Two-sided bounds on the ionization energies of HNGe

HNGe is linear, in the order H–N–Ge along z. It has N–H = 1.01 Å and N–Ge = 1.65 Å. Ĥ is the Coulomb Hamiltonian of 10 electrons (30 more are frozen) in 9 orbitals: 8σ² 9σ² 10σ² 4π⁴ of Hartree–Fock (RHF) in cc-pVDZ, and the 4 virtual combinations closest to the STO-3G space. Its rounded integrals define a finite-basis problem, not the continuum one. Energies are in eV, with totals counted from E(RHF) = −2130.335 Eh. The Fock levels are 8σ −28.70 (66% on N), 9σ −18.71 (49% on N), 10σ −11.47 (84% on Ge), 4π −10.23 (75% on N), 5π 4.82 (76% on Ge), 11σ 11.64 (51% on Ge) and 12σ 19.54. Percentages are uncertified weights of orbitals on atoms and, below, of vectors in excitations i → a of the RHF determinant (only the largest are listed).

ψ is the lowest of 1436 ¹A₁ states (in C₂v). Bound the vertical ionization energies I₁ ≤ I₂ ≤ …, counted within each symmetry, to ²B₂ and ²A₁ states of HNGe⁺ in the same orbitals, with trial spaces of up to n + 1 holes and n particles (1h, 2h1p, …) and sharp floors under higher levels. Bounds are rounded outwards. Widths are taken from the printed bounds; other table entries, intermediate steps and diagnostics use unrounded values.

As exceptions, the intervals for I + ε and comparisons between bounds come from the printed numbers. In the tables, the Ritz value θ₁ is an upper bound, and so is rounded up.

A converged Temple bound fixes ψ's energy at −3.1124. Counted from there, Ritz values θ_j are upper bounds on I_j. Let W be the Gram matrix of their residuals, with W₁₁ = σ₁². Let β_m be level m + 1, rounded down after an untimed diagonalization and proved by a Cholesky factorization, so that I_(m+1) ≥ β_m. If θ_m < β_m, the eigenvalues of the m×m matrix θ_j δ_jk − W_jk/√((β_m − θ_j)(β_m − θ_k)) are lower bounds on I₁ to I_m (Lehmann; Temple for m = 1).

²B₂ has 2200 states, beginning with 88% 4π hole, 81% 4π² → 5π, 83% 4π² → 5π and 75% 4π² → 5π, and β₁ = 16.56, β₂ = 17.64 and β₃ = 18.51. The bare 4π hole has θ = 10.233 + 3.112, and 36% of its variance is from 2h1p terms; its largest part is 15% 4π² → 5π. At 5h4p, θ₁ = 9.692, θ₂ = 16.584, W₁₁ = 1.088, W₂₂ = 1.341 and |W₁₂| = 0.4072. Temple gives I₁ ≥ 9.692 − 1.088/(16.56 − 9.692) ≈ 9.53. For m = 2 the diagonal is 9.692 − 1.088/7.948 = 9.56 and 16.584 − 1.341/1.056 = 15.31, and the coupling 0.4072/√(7.948×1.056) = 0.141, so I₁ ≥ 9.55 and I₂ ≥ 15.31.
space | size | ms | θ₁ | σ₁ | I₁ ≥ (m = 1) | I₁ ≥ (m = 2) | I₁ ≥ (m = 3) | I₂ without β₁
1h | 1 | 8 | 13.35 | 12.4 | −34.55 | – | – | –
2h1p | 26 | 24 | 11.30 | 7.85 | −0.43 | – | – | ≤ 21.23
3h2p | 200 | 22 | 10.09 | 5.06 | 6.12 | −173 | −435 | [6.77, 17.45]
4h3p | 725 | 97 | 9.74 | 1.98 | 9.15 | 2.70 | 2.21 | [9.30, 16.76]
5h4p | 1475 | 830 | 9.70 | 1.04 | 9.53 | 9.55 | 9.56 | [15.88, 16.59]
6h5p | 2000 | 2300 | 9.683 | 0.305 | 9.668 | 9.670 | 9.671 | [16.504, 16.569]
At 3h2p, m = 3 is 110 times looser than Temple.

²A₁ has 2308 states, beginning with 84% 10σ hole, 57% 10σ 4π → 5π, 90% 10σ 4π → 5π and 91% 10σ 4π → 5π, and β₁ = 16.01, β₂ = 16.33 and β₃ = 18.38. The bare 10σ hole has θ = 11.467 + 3.112, and 19% of its variance is from 2h1p terms; its largest part is 24% 10σ 4π² → 5π². At 3h2p, Temple gives I₁ ≥ 11.162 − 4.467²/(16.01 − 11.162) ≈ 7.04.
space | size | ms | θ₁ | σ₁ | I₁ ≥ (m = 1) | I₁ ≥ (m = 2) | I₁ ≥ (m = 3)
1h | 3 | 15 | 14.58 | 11.4 | −76.92 | – | –
2h1p | 37 | 17 | 13.59 | 10.4 | −31.05 | – | –
3h2p | 229 | 25 | 11.17 | 4.47 | 7.04 | – | −24.62
4h3p | 767 | 120 | 11.04 | 3.59 | 8.43 | −37.07 | 8.84
5h4p | 1541 | 890 | 10.87 | 1.25 | 10.55 | 9.44 | 10.65
6h5p | 2079 | 2400 | 10.849 | 0.565 | 10.786 | 10.784 | 10.805
At 5h4p, m = 3 is 1.5 times as tight as Temple. At 4h3p, m = 2 is 18 times looser than Temple.

The best bounds, including those from β, compare with Koopmans' theorem (ε is the Fock level, as rounded) as follows, for the distinct tabulated levels enclosed to within 2 eV:
state | largest part | I | width/I | Koopmans' −ε | I + ε
1 ²B₂ | 88% 4π hole | [9.671, 9.683] | 0.12% | 10.23 | [−0.559, −0.547]
1 ²A₁ | 84% 10σ hole | [10.805, 10.849] | 0.41% | 11.47 | [−0.665, −0.621]
2 ²B₂ | 81% 4π² → 5π | [16.56, 16.569] | 0.054% | – | –